Weighted clusters for the spin-1/2 Heisenberg model on a 1/6-depleted simple cubic lattice, J = (0.4, 1, 1, 0.8)

Spins 1/2 sit on an infinite simple cubic lattice with 1/6 of its sites removed. Its 3D cell has five sites (A1, A2, B1, B2, C), and B2(−1,0,0) is B2 shifted by (−1,0,0) cells. Each cell's twelve bonds form four symmetry classes:
class 1, J₁ = 0.4: A1–B2, A1–B2(−1,0,0), A1–B2(0,−1,0), A1–B2(−1,−1,0), A2–B1, A2–B1(−1,0,0), A2–B1(0,−1,0), A2–B1(−1,−1,0) (making sheets)
class 2, J₂ = 1: B1–B2 (making dimers)
class 3, J₃ = 1: A1–C, A2–C(0,0,−1) (making three-site paths)
class 4, J₄ = 0.8: A1–A2 (making dimers)
H = Σ J Sᵢ·Sⱼ counts each bond once, with ħ = 1. Bound the ground-state energy per site, e.

Bounds are rounded outwards (lower ones down, upper ones up). Gaps and percentages come from the printed numbers.

Let c₁, c₂, c₃, c₄ be the means of ⟨S·S⟩ over each class. Then e = 0.64 c₁ + 0.2 c₂ + 0.4 c₃ + 0.16 c₄. Adding angular momenta shows 2c₃ ≥ −1 on a two-arm star (C, A1, A2(0,0,1)), c₁ + c₃ + c₄ ≥ −5/4 on a three-arm star (A1, A2, B2, C), 2c₁ + c₂ ≥ −5/4 on a three-arm star (B1, A2, B2, A2(1,0,0)) and 2c₁ + c₃ + c₄ ≥ −3/2 on a four-arm star (A1, A2, B2, C, B2(−1,0,0)). Multiplying by 0.12, 0.08, 0.2 and 0.08 and summing gives e ≥ −0.5900.

Any state bounds e from above. These repeat a unit along the given cell vectors, perhaps with commuting or disjoint gates on top, so that interval arithmetic can evaluate them on the infinite lattice.
optimized unit | repeated by | e ≤
ten unentangled spins | (1,0,0) (0,1,0) (0,0,2) | −0.35 + 10⁻⁶
ten spins with 24 commuting gates exp(−iθSᶻSᶻ), one a bond, in local axes | (1,0,0) (0,1,0) (0,0,2) | −0.4571
one 10-site cluster | (1,0,0) (0,1,0) (0,0,2) | −0.4442
one 10-site cluster joined by two 4-site gates | (1,0,0) (0,1,0) (0,0,2) | −0.4556

For Anderson's cluster bound, spread one cell's total couplings, 3.2 for c₁, 1 for c₂, 2 for c₃ and 0.8 for c₄, over the matching terms in a cluster, to make an operator W. Averaged over its symmetry copies, ⟨W⟩ = 5e in the ground state, so e ≥ λ/5 for its lowest eigenvalue λ. The weights can be tuned, and other terms added with weights that cancel over equivalent places, since neither changes that average. These are six of 40 clusters tried with tuned weights, each the best trade-off of bound and simplicity in its size range, except IV, picked as a weaker contrast:
I, a class-1 bond with five of its nine neighbours: A1, B2, A2, B1, C, B2(−1,0,0), B2(0,−1,0)
II, a class-3 bond with its six neighbours and one further site: A1, C, B2(−1,−1,0), B2, B2(−1,0,0), B2(0,−1,0), A2, A2(0,0,1), B1(−1,−1,0)
III, a class-3 bond with its six neighbours and three further sites: A1, C, B2(−1,−1,0), B2, B2(−1,0,0), B2(0,−1,0), A2, A2(0,0,1), B1(−1,−1,0), A1(−1,0,0), A1(0,−1,0)
IV, a class-4 bond with its ten neighbours: A1, A2, C, C(0,0,−1), B1, B2, B1(−1,0,0), B1(0,−1,0), B2(−1,0,0), B2(0,−1,0), B1(−1,−1,0), B2(−1,−1,0)
V, A1 with its six neighbours and six further sites: A1, A2, C, A2(0,0,1), C(0,0,−1), B2, B2(−1,0,0), B2(0,−1,0), B2(−1,−1,0), B1, B1(−1,0,0), B1(0,−1,0), B1(−1,−1,0)
VI, A1 with its six neighbours and nine further sites: A1, A2, C, A2(0,0,1), B2, B2(−1,0,0), B2(0,−1,0), B2(−1,−1,0), A1(1,0,0), A1(−1,0,0), A1(0,1,0), A1(0,−1,0), B1, B1(−1,0,0), B1(0,−1,0), B1(−1,−1,0)

The table has certified lower bounds on e, with the number of free weights in brackets. The gap is from a row's best bound to the best trial state's energy, relative to that energy's magnitude, 0.4571.
cluster | sites | bonds by class | equal weights | tuned weights | added pair terms | added four-site terms | gap | seconds
I | 7 | 4+1+1+1 | −0.5635 | −0.5513 (2) | −0.5449 (5) | −0.5440 (11) | 19% | 0.1
II | 9 | 5+1+2+1 | −0.5641 | −0.5293 (4) | −0.5154 (13) | −0.5152 (99) | 13% | 0.9
III | 11 | 9+1+2+1 | −0.5961 | −0.5207 (6) | −0.5121 (17) | not run | 12% | 0.8
IV | 12 | 8+4+2+1 | −0.5282 | none free | none free | none free | 16% | 0.1
V | 13 | 8+4+3+1 | −0.5254 | −0.5081 (3) | −0.5075 (9) | −0.5075 (127) | 11% | 2
VI | 16 | 16+4+2+1 | −0.5459 | −0.5047 (3) | −0.5016 (7) | not run | 9.7% | 20
On VI, tuned weights close 46% of the gap from −0.5459 and added pair terms 3.5%. The 11 sites of III beat the 12 of IV by 0.0161.

Number the sites of V from 1 to 13. Each row's terms share its weight evenly.
for | terms | equal weight | mean in a ground state of that W | tuned weight
c₁ | 1–6, 1–7, 1–8, 1–9 | 1.6 | −0.300 | 2.39
c₁ | 2–10, 2–11, 2–12, 2–13 | 1.6 | −0.268 | 0.81
c₂ | 6–10, 7–11, 8–12, 9–13 | 1 | −0.560 | 1
c₃ | 1–3 | 2/3 | −0.227 | 1.27
c₃ | 2–5 | 2/3 | −0.432 | 0.38
c₃ | 3–4 | 2/3 | −0.681 | 0.35
c₄ | 1–2 | 0.8 | −0.333 | 0.8
Equal weights let c₃ be −0.681 on 3–4 but −0.227 on the equivalent 1–3. Tuning gives these two terms the weights 0.35 and 1.3, and both means become −0.450 in a mixture of the tuned W's lowest states. For total Sᶻ = 1/2, 3/2, 5/2, 7/2, 9/2, W's lowest levels are −2.5405, −2.3849, −2.1630, −1.8847, −1.5434, and no other sector goes below the least of them. With these rounded weights, interval Cholesky factorization proves W ≥ −2.5406, so e ≥ −0.5082. The table's −0.5081 comes from a separate certificate, with the weights tuned to seven decimals.

That optimum still tells apart operators that the lattice makes equivalent. Added terms equalize the set below, the best of up to four tried, using one of the six further free weights.
added terms | mean beforehand | weight
S·S on 3–10, 3–11, 3–12, 3–13 | −0.192 | 0.23
S·S on 5–6, 5–7, 5–8, 5–9 | −0.224 | −0.23
The seven earlier weights are now 1.7, 1.5, 1, 1.02, 0.61, 0.37, 0.8. With this rounding, W ≥ −2.5371, so e ≥ −0.5075, a gain of 0.0007.

The best lower bound is the table's entry for VI with added pair terms, whose certificate isn't printed. So −0.5016 ≤ e ≤ −0.4571, which is 0.1071 to 0.1516 below the unentangled state's −0.35. Quantum Monte Carlo on 1280 sites at temperature 1/40 gives an uncertified −0.4712 ± 0.0001, 68% of the way from the lower bound to the upper.
uncertified mean | optimum of cluster VI | best trial state | difference × coefficient in e
c₁ | −0.2278 | −0.2249 | 0.0019
c₂ | −0.5773 | −0.4975 | 0.0160
c₃ | −0.4539 | −0.4142 | 0.0159
c₄ | −0.3669 | −0.3001 | 0.0107
The last column adds up to 0.0445, which is cluster VI's gap.

Retuning cluster V, without added terms, at other values of J₄ gives these bounds, beside its uncertified means:
J₄ | e ≥ | c₁ | c₂ | c₃ | c₄
0.2 | −0.4793 | −0.27 | −0.56 | −0.47 | −0.18
0.4 | −0.4873 | −0.27 | −0.57 | −0.46 | −0.22
0.6 | −0.4970 | −0.26 | −0.57 | −0.46 | −0.26
1 | −0.5208 | −0.25 | −0.58 | −0.44 | −0.33
1.2 | −0.5349 | −0.24 | −0.59 | −0.43 | −0.37
1.6 | −0.5669 | −0.23 | −0.60 | −0.41 | −0.43
Used as a trial state at another J₄, the original ground state has energy e + (0.2 c₄)(J₄ − 0.8), which can't be below that row's bound. Since e ≤ −0.4571, J₄ = 1.6 gives c₄ ≥ (−0.5669 + 0.4571)/0.16 ≥ −0.687 and J₄ = 0.2 gives c₄ ≤ (−0.4793 + 0.4571)/(−0.12) ≤ 0.185.